A lower bound from overlapping impurity models for a C₁₂H₁₂ non-Kekulé diradical with one hexagon in the Hubbard model

The molecule is C₁₂H₁₂, with the SMILES [CH2]C=Cc1cccc(C([CH2])=C)c1. Its 12 carbons, numbered in that order, have one π orbital each, and the 12 bonds are 1–2–…–10, 4–12, 8–12 and 9–11. The Hamiltonian is H = −t Σ hᵢⱼ + U Σ nᵢ↑nᵢ↓, where hᵢⱼ = Σσ (c†ᵢσ cⱼσ + h.c.) hops along a bond. Here t = 1 and U = 4, so energies are in units of t.

We bound E₀, the lowest energy of this finite lattice model with 12 π electrons, by writing H as small impurity models plus free electrons.

Bounds are rounded outwards (lower ones down, upper ones up). Gaps and their percentages come from the printed numbers.

The Hückel levels are ±2.265, ±1.789, ±1.414, ±1, ±0.818 and 0 (twice), so 12 free electrons leave an open shell, with two in the two orbitals at 0. The best determinant found, which breaks spin symmetry with |n↑ − n↓| up to 0.89, gives −5.563 and a Lanczos vector of spin 0 over 853,776 determinants gives E₀ ≤ −6.759. The difference, 1.196, serves as the correlation energy.

Let P be the spin-summed density matrix of free electrons at a temperature τ. For τ = 1, the best of seven tried for single atoms, the chemical potential is 0.00 and the occupations, each rounded from its full value, are 1.81, 1.71, 1.61, 1.46, 1.39, 1.00 (×2), 0.61, 0.54, 0.39, 0.29 and 0.19. In P, atom i is tied to just one other orbital, its bath fᵢ ∝ Σ Pᵢⱼcⱼ over j ≠ i. Since 4n↑n↓ = 2(n − 1)² + 2(n − 1), we take from H, for each atom, the two-orbital piece 2(nᵢ − 1)² − vΣσ(c†ᵢσfᵢσ + h.c.), with fᵢ normalized. What remains has no interaction, and the lowest energies of all the parts add up to a lower bound, although the fᵢ overlap. A piece's lowest energy is 1 − √(1 + 4v²). Below, fᵢ is row i of 100P, rounded and without its smallest entries, for the first of the equivalent atoms; v is tuned; and the slack is the piece's mean in the symmetry-averaged trial state less its bound.

atoms | fᵢ ∝ | v | energy ≥ | slack
1 | 43c₂ − 3c₄ | 0.45 | −0.3454 | 0.082
2 | 43c₁ + 41c₃ − 3c₅ − 3c₁₂ | 0.68 | −0.6881 | 0.094
3 | 41c₂ + 38c₄ − 2c₆ − 2c₈ | 0.58 | −0.5316 | 0.180
4 | 39c₁₂ + 38c₃ + 38c₅ − 5c₇ − 3c₁ − 2c₉ | 0.76 | −0.8195 | 0.140
5 | 41c₆ + 38c₄ − 5c₈ − 3c₂ | 0.57 | −0.5165 | 0.119
6 | 41c₅ + 41c₇ − 5c₁₂ − 2c₃ − 2c₉ | 0.69 | −0.7043 | 0.098
7 | 41c₆ + 39c₈ − 5c₄ − 3c₁₀ − 3c₁₁ | 0.57 | −0.5165 | 0.115
8 | 39c₇ + 39c₁₂ + 36c₉ − 5c₅ − 2c₃ | 0.71 | −0.7368 | 0.144
9 | 41c₁₀ + 41c₁₁ + 36c₈ − 2c₄ − 2c₆ | 0.86 | −0.9896 | 0.150
10, 11 | 41c₉ − 3c₇ − 3c₁₂ | 0.4 | −0.2807 | 0.103
12 | 39c₄ + 39c₈ − 5c₆ − 3c₂ − 3c₁₀ − 3c₁₁ | 0.54 | −0.4719 | 0.123

The 12 pieces add up to at least −6.8816. H's one-body matrix less theirs has eigenvalues e = ±0.517, ±0.210, ±0.067, ±0.010, ±0.001 and 0 (twice), and the remainder is Σ e(n − 1) over those orbitals. With 12 electrons Σ e(n − 1) is at least −1.611, so E₀ ≥ −1.611 − 6.8816 = −8.4926. The 12 pieces' slacks add up to 1.451, which is 84% of the 1.7336 between this and the upper bound.

With P unrounded, τ sets how far the baths reach. A piece can also be a bond with its baths (orthogonalized to it and each other), any one-body terms and tuned shares of U. Each bound is found and verified in about 0.1 s for atoms and 0.8 s for bonds, and gaps are shares of the correlation energy.

τ | neighbours' share of Σ Pᵢⱼ², i ≠ j | E₀ ≥ from 12 atoms | gap | E₀ ≥ from 12 bonds | gap
0.1 | 91% | −8.983 | 186% | −7.759 | 84%
0.2 | 91% | −8.942 | 183% | −7.735 | 82%
0.3 | 93% | −8.826 | 173% | −7.659 | 75%
0.5 | 96% | −8.594 | 153% | −7.472 | 60%
0.7 | 98% | −8.493 | 145% | −7.348 | 49%
1 | 99% | −8.476 | 144% | −7.269 | 43%
2 | 99.9% | −8.557 | 150% | −7.403 | 54%

At τ = 1, the 15 connected triples with their baths (up to six orbitals, 31 s) give E₀ ≥ −7.011, a gap of 21%. Without baths, the bounds and gaps are −14.574 (653%) for atoms, −11.758 (418%) for bonds, −8.910 (180%) for triples and −7.536 (65%) for connected sets of four. At best, −7.011 ≤ E₀ ≤ −6.759. At other U, the best of those temperatures give:

U | best determinant | E₀ ≤ | τ | E₀ ≥ from atoms | gap | τ | E₀ ≥ from bonds | gap
0.5 | −13.1791 | −13.2263 | 0.1 | −13.5433 | 672% | 0.1 | −13.3211 | 201%
1 | −11.804 | −11.988 | 0.2 | −12.582 | 323% | 0.3 | −12.186 | 108%
2 | −9.175 | −9.838 | 0.3 | −10.940 | 166% | 0.7 | −10.200 | 55%
8 | −2.942 | −3.844 | 2 | −5.432 | 176% | 2 | −4.288 | 49%